Two-dimensional He, odd under reflection: from a local energy fitted at a few configurations to a proof

Electrons 1 and 2 move in the xy plane around a fixed nucleus of charge 2. Their distances from it are a and b, and from each other u, and ∇ acts on the coordinates of both. E is the lowest level with orbital angular momentum 0 whose spatial wave function is odd under y → −y. In atomic units
  H = −∇²/2 + V, with V = −2/a − 2/b + 1/u.
A large variational calculation gives E ≈ −1.27364 (computed), and the continuum for this symmetry starts at −8/9 (the symmetry rules out s orbitals). The task is to prove a lower bound without a basis set.

Use Hylleraas's coordinates s = a + b, t = a − b and u. Let p = ab, and let c = (a² + b² − u²)/(2ab) be the cosine of the angle at the nucleus. So V = 1/u − 2s/p, and the configurations are |t| ≤ u ≤ s. The Cartesian coordinates x₁, y₁, x₂, y₂ are measured from the nucleus. The lowest state is unique and has no nodes beyond those that its symmetry forces, so it is χ times a function of s, t and u that is even in t, where χ = x₁y₂ − y₁x₂. As ∇²χ = 0, ∇²(χf) = χΔf, where Δf = ∇²f + 2∇χ·∇f/χ. Then
  |∇s|² = 2, |∇t|² = 2, |∇u|² = 2, ∇s·∇t = 0, ∇s·∇u = s(1 − c)/u, ∇t·∇u = t(1 + c)/u, Δs = 3s/p, Δt = −3t/p, Δu = 6/u.

The local energy of φ = χ exp(−S) is
  W = Hφ/φ = V + ΔS/2 − |∇S|²/2.
For any state ψ of this form, integration by parts gives ⟨ψ|H − W|ψ⟩ = ∫|∇ψ − ψ∇φ/φ|²/2 ≥ 0, so E ≥ inf W (Barta's inequality). Here S must be finite inside the region. It may have cusps, but no kink across a surface, which would add a delta function to W. It is easy to choose the coefficients that maximize the lowest W on a sample of configurations, but that proves nothing, since the optimum tends to push W down wherever it is not sampled. So minimize W numerically to find a counterexample, a simple configuration where W is lower, add it to the sample, and optimize again. The coefficients are rounded one at a time, optimizing the rest again. Rounding can lower W a little. The final bound is a round number just below inf W, and its gap to E comes from the printed numbers. Where W can diverge, the constraint is that its leading coefficient is not negative. Limits are for ε → 0⁺.

Take S = αs + βu + γt²/u + δ/(20 + s + u) + ηu²/(10 + u), for which
  ∂S/∂s = α − δ/(20 + s + u)²,
  ∂S/∂t = 2γt/u,
  ∂S/∂u = β − γt²/u² + 2ηu/(10 + u) − ηu²/(10 + u)² − δ/(20 + s + u)²,
  ΔS = −4γt²(1 + c)/u³ − 2γt²/u³ + 2(3β + 2γ)/u + 3αs/p − 6γt²/(up) + 16η/(10 + u) − 14ηu/(10 + u)² + 4ηu²/(10 + u)³ − 6δ/(u(20 + s + u)²) − 3δs/(p(20 + s + u)²) + 8δ/(20 + s + u)³ + 4δs(1 − c)/(u(20 + s + u)³).
The last three terms of S were picked by scanning about 55 simple ones, with constants sized from the variational wave function. That scan already optimized S over all configurations, and proved E ≥ −1.342 with
  S = 1.135s − 0.266u − 0.1t²/u − 60/(20 + s + u) + 0.17u²/(10 + u).
Here the coefficients are found again from a sample, and the known optimum's gap to E sets how finely to round, and when to stop.

Begin with a sample of typical configurations, drawn at random from the variational wave function and moved to the nearest points of a coarse grid:
  s = 5, t = 1, u = 4 (104° apart as seen from the nucleus): W ≈ −1.417 + 1.25α + 0.75β + 0.3359γ − 0.002086δ + 0.4402η − (α + 0.7813β − 0.04883γ − 0.002118δ + 0.3827η)² − (0.6242β + 0.03608γ − 0.0007422δ + 0.3057η)² − (0.4943γ)²
  s = 3.2, t = 0.2, u = 2.2 (87° apart as seen from the nucleus): W ≈ −2.055 + 1.882α + 1.364β + 0.876γ − 0.00462δ + 0.5576η − (α + 0.6845β − 0.005657γ − 0.002611δ + 0.2246η)² − (0.729β + 0.005978γ − 0.00113δ + 0.2392η)² − (0.1814γ)²
  s = 4, t = 1, u = 3 (94° apart as seen from the nucleus): W ≈ −1.8 + 1.6α + β + 0.2938γ − 0.003219δ + 0.4993η − (α + 0.7111β − 0.07901γ − 0.002347δ + 0.2903η)² − (0.7031β + 0.06938γ − 0.0009644δ + 0.2871η)² − (0.6501γ)²
  s = 3.2, t = 0.2, u = 1.2 (43° apart as seen from the nucleus): W ≈ −1.676 + 1.882α + 2.5β + 1.524γ − 0.006985δ + 0.6494η − (α + 0.366β − 0.01017γ − 0.002294δ + 0.07423η)² − (0.9306β + 0.02565γ − 0.001563δ + 0.1887η)² − (0.3293γ)²
  s = 2.5, t = 0.5, u = 1.5 (71° apart as seen from the nucleus): W ≈ −2.667 + 2.5α + 2β + 0.7284γ − 0.007362δ + 0.6192η − (α + 0.5556β − 0.06173γ − 0.002701δ + 0.1355η)² − (0.8315β + 0.08579γ − 0.001444δ + 0.2028η)² − (0.6424γ)²
  s = 4.5, t = 1, u = 4 (124° apart as seen from the nucleus): W ≈ −1.62 + 1.403α + 0.75β + 0.3147γ − 0.002326δ + 0.4402η − (α + 0.8766β − 0.05479γ − 0.00231δ + 0.4294η)² − (0.4812β + 0.02728γ − 0.0005924δ + 0.2357η)² − (0.4967γ)²

Round 1. The best coefficients for the sample are about η = 0.12, δ = 400, γ = 0.77, β = 0.42 and α = 1.582, and the lowest W in it is then −0.940. That is above the computed E, so W must be lower somewhere else.
A counterexample is s = ε + ε², t = ε, u = ε (both at the nucleus, in line on the same side of the nucleus), where
  ε²W → 3α − 6γ − 3δ/400 − 4.
With these coefficients that is −6.9, so W → −∞. Add it to the sample.

Round 2. The best coefficients for the sample are about η = 2.9, δ = −960, γ = 0.35, β = −2.614 and α = −0.366, and the lowest W in it is then −1.124. That is above the computed E, so W must be lower somewhere else.
A counterexample is s = 1/ε + 1.7ε, t = ε, u = 1.7ε (electrons 1 and 2 together, both far away), where
  εW → 30β/17 + 780γ/4913 + 10/17.
With these coefficients that is −4.0, so W → −∞. Add it to the sample.

Round 3. The best coefficients for the sample are about η = 0.33, δ = −80, γ = −0.059, β = −0.328 and α = 1.016, and the lowest W in it is then −1.250. That is above the computed E, so W must be lower somewhere else.
A counterexample is s = 1/ε + ε, t = 1/ε, u = 1/ε (electron 2 at the nucleus, electron 1 far away, in line on the same side of the nucleus), where
  εW → 3α − 6γ − 4.
With these coefficients that is −0.60, so W → −∞. Add it to the sample.

Round 4. The best coefficients for the sample are about η = 0.19, δ = 0, γ = −0.073, β = −0.19 and α = 1.19, and the lowest W in it is then −1.268. That is above the computed E, so W must be lower somewhere else.
A counterexample is s = ε, t = 0, u = ε (both at the nucleus, in line on opposite sides of the nucleus), where
  εW → 6α + 3β + 2γ − 9δ/400 − 7.
With these coefficients that is −0.58, so W → −∞. Add it to the sample.

Round 5. The best coefficients for the sample are about η = −0.006, δ = 0, γ = −0.031, β = −0.188 and α = 1.272, and the lowest W in it is then −1.282.
A counterexample is s = 2/ε, t = 1/ε, u = 1/ε (both far away, in line on the same side of the nucleus), where
  W tends to about −(α)² − (β + γ + η)².
With these coefficients that is −1.669. Add it to the sample.

Round 6. The best coefficients for the sample are about η = 0.3, δ = −60, γ = −0.098, β = −0.323 and α = 1.1374, and the lowest W in it is then −1.309.
A counterexample is s = 1/ε + ε, t = 0, u = ε (electrons 1 and 2 together, both far away), where
  εW → 3β + 2γ + 1.
With these coefficients that is −0.17, so W → −∞. Add it to the sample.

Round 7. The best coefficients for the sample are about η = 0.21, δ = −53, γ = −0.1, β = −0.266 and α = 1.135, and the lowest W in it is then −1.313.
A counterexample is s = 1/ε + 2, t = 1/ε, u = 1/ε + 2 (electron 1 far away, in line on opposite sides of the nucleus), where
  W tends to about −2 + 1.5α − 3γ − (α + β − γ + η)² − (2γ)².
With these coefficients that is −1.428. Add it to the sample.

Round 8. The best coefficients for the sample are about η = 0.16, δ = −54, γ = −0.102, β = −0.262 and α = 1.13, and the lowest W in it is then −1.319.
A counterexample is s = 0.3, t = 0, u = 0.3 (in line on opposite sides of the nucleus), where
  W ≈ −23.3333 + 20α + 10β + 6.66667γ − 0.0697796δ + 0.757069η − (α + β − 0.00471298δ + 0.0574041η)².
With these coefficients that is −1.425. Add it to the sample.

Round 9. The best coefficients for the sample are about η = 0.16, δ = −56, γ = −0.102, β = −0.262 and α = 1.13, and the lowest W in it is then −1.320.
A counterexample is s = 1, t = 0, u = 1 (in line on opposite sides of the nucleus), where
  W ≈ −7 + 6α + 3β + 2γ − 0.01784δ + 0.6709η − (α + β − 0.004132δ + 0.1736η)².
With these coefficients that is −1.374. Add it to the sample.

Round 10. The best coefficients for the sample are about η = 0.166, δ = −61, γ = −0.1, β = −0.266 and α = 1.1334, and the lowest W in it is then −1.325.
No configuration is much lower now. With S = 1.1334s − 0.266u − 0.1t²/u − 61/(20 + s + u) + 0.166u²/(10 + u), the inequality W ≥ −1.343, with its denominators cleared, was verified rigorously for all configurations by Bernstein subdivision. That proves E ≥ −1.343, which leaves a gap of 0.069 to the computed E. This bound is worse than the −1.342 that the scan had already proved. Without rounding, the lowest W in the sample could reach −1.324 (computed). So no coefficients can give more than about that, and the rest of the gap needs more terms.